Consistent marginals for the spin-3/2 XY chain

Each site n ∈ ℤ has a spin Sₙ of length 3/2 (ħ = 1), and

H = Σₙ [−SˣₙSˣₙ₊₁ − 0.5 SʸₙSʸₙ₊₁].

Bound the ground-state energy per site, e, by requiring a cluster's density matrix to look translation invariant.

Gaps and percentages come from the printed, rounded numbers, unless stated otherwise.

On S₁S₂S₃, sharing each term equally among its copies gives

K = −(1/2) (Sˣ₁Sˣ₂ + Sˣ₂Sˣ₃) − (1/4) (Sʸ₁Sʸ₂ + Sʸ₂Sʸ₃),

whose translates add up to H. The sectors of K begin at −2.29368 for even parity of the number of steps down from all spins up and −2.29368 for odd. So e ≥ −2.29368 (bounds are verified and rounded outwards). Averaged over translations, the true state has the same reduced density matrix (marginal) on S₁S₂ and S₂S₃, and minimizing ⟨K⟩ under that condition raises the bound to −2.28493. To see what matters, each row below requires one more operator to have the same mean on all its copies in the cluster. Each was picked for its gain and simplicity, from up to 13 tried at that step.

operator | copies' means in the previous optimal density matrix | e ≥ | part of the full gain so far | lost if only this row is dropped (from unrounded values)
(Sˣₙ)² | 2.219, 2.195, 2.219 | −2.28532 | 96% | 92%
(Sᶻₙ)² | 0.725, 0.746, 0.725 | −2.28512 | 98% | 1%
(Sᶻₙ)²(Sˣₙ₊₁)² | 1.623, 1.626 | −2.28506 | 99% | 0.6%

The multipliers of these conditions add terms that cancel between translates. Rounded, they give the certificate

K′ = −0.5 Sˣ₁Sˣ₂ − 0.5 Sˣ₂Sˣ₃ − 0.25 Sʸ₁Sʸ₂ − 0.25 Sʸ₂Sʸ₃ + 0.25 (Sˣ₁)² − 0.5 (Sˣ₂)² + 0.25 (Sˣ₃)².

The multiplier of (Sᶻₙ)² rounds to zero. The multiplier of (Sᶻₙ)²(Sˣₙ₊₁)² rounds to zero. The sectors of K′ begin at −2.28542 for even parity and −2.28542 for odd. So e ≥ −2.28542. The last row's −2.28506 uses the multipliers before rounding, and the full −2.28493 uses all the conditions, in separate certificates.

On S₁…S₄, equal shares give −2.28880, and equal marginals on S₁S₂S₃ and S₂S₃S₄ give −2.28078.

operator | copies' means in the previous optimal density matrix | e ≥ | part of the full gain so far | lost if only this row is dropped (from unrounded values)
(Sˣₙ)²(Sˣₙ₊₁)² | 4.960, 4.906, 4.960 | −2.28110 | 96% | 87%
(Sᶻₙ)² | 0.723, 0.745, 0.745, 0.723 | −2.28095 | 98% | 1%
SʸₙSʸₙ₊₁ | 0.142, 0.128, 0.142 | −2.28085 | 99% | 1%

Rounded, the multipliers of these conditions give

K″ = −0.35 Sˣ₁Sˣ₂ − 0.3 Sˣ₂Sˣ₃ − 0.35 Sˣ₃Sˣ₄ − 0.15 Sʸ₁Sʸ₂ − 0.2 Sʸ₂Sʸ₃ − 0.15 Sʸ₃Sʸ₄ + 0.1 (Sˣ₁)²(Sˣ₂)² − 0.2 (Sˣ₂)²(Sˣ₃)² + 0.1 (Sˣ₃)²(Sˣ₄)².

The multiplier of (Sᶻₙ)² rounds to zero. The sectors of K″ begin at −2.281331 for even parity and −2.281272 for odd. So e ≥ −2.28134. The last row's −2.28085 uses the multipliers before rounding, and the full −2.28078 uses all the conditions, in separate certificates.

Matrix-product states of bond dimension χ give e ≤ −2.2795 (χ = 2), −2.27978 (χ = 4) and −2.27979 (χ = 8 to 32). The best product state found has −2.25000, so the correlation energy is about 0.02979. The table's three lower bounds impose no condition, equal means for the terms of H, and equal marginals. The gap from the third to −2.27979 is given relative to the correlation energy.

cluster | states | no condition | terms of H | marginals | gap | time
S₁S₂ | 16 | −2.347 | −2.347 | −2.347 | 226% | 0.01 s
S₁S₂S₃ | 64 | −2.29368 | −2.29368 | −2.28493 | 17% | 0.03 s
S₁…S₄ | 256 | −2.28880 | −2.2822 | −2.28078 | 3.3% | 0.6 s

Hence −2.28078 ≤ e ≤ −2.27979. The lower bound comes from the marginals on S₁…S₄, by a separate certificate that is not printed. On S₁…S₄, operators outside H close 59% of the gap left at −2.2822.

uncertified mean | optimum on 3 spins | on 4 | trial state
SˣₙSˣₙ₊₁ | 2.204 | 2.213 | 2.216
SʸₙSʸₙ₊₁ | 0.162 | 0.136 | 0.127
(Sˣₙ)² | 2.214 | 2.221 | 2.224
(Sᶻₙ)² | 0.740 | 0.742 | 0.742
(Sᶻₙ)²(Sˣₙ₊₁)² | 1.626 | 1.635 | 1.639

The optimum has entropy 1.00 bits on S₁S₂S₃ but 1.13 on S₁S₂, a drop that no translation-invariant state can have. On S₁…S₄ the drop is 1.1 bits.

With coefficient g on O = SʸₙSʸₙ₊₁, equal marginals within S₁S₂S₃ and freshly optimized trial states with χ ≤ 16 give:

g | e ≥ | e ≤ | product state | gap | ⟨O⟩ at the optimum | in the trial state
−0.25 | −2.25769 | −2.25712 | −2.25000 | 8.0% | 0.065 | 0.058
−0.5 | −2.28493 | −2.27979 | −2.25000 | 17% | 0.162 | 0.127
−0.75 | −2.349 | −2.323 | −2.250 | 36% | 0.390 | 0.232
−1 | −2.537 | −2.414 | −2.250 | 75% | 1.268 | 0.881
−1.5 | −3.481 | −3.458 | −3.375 | 28% | 2.134 | 2.180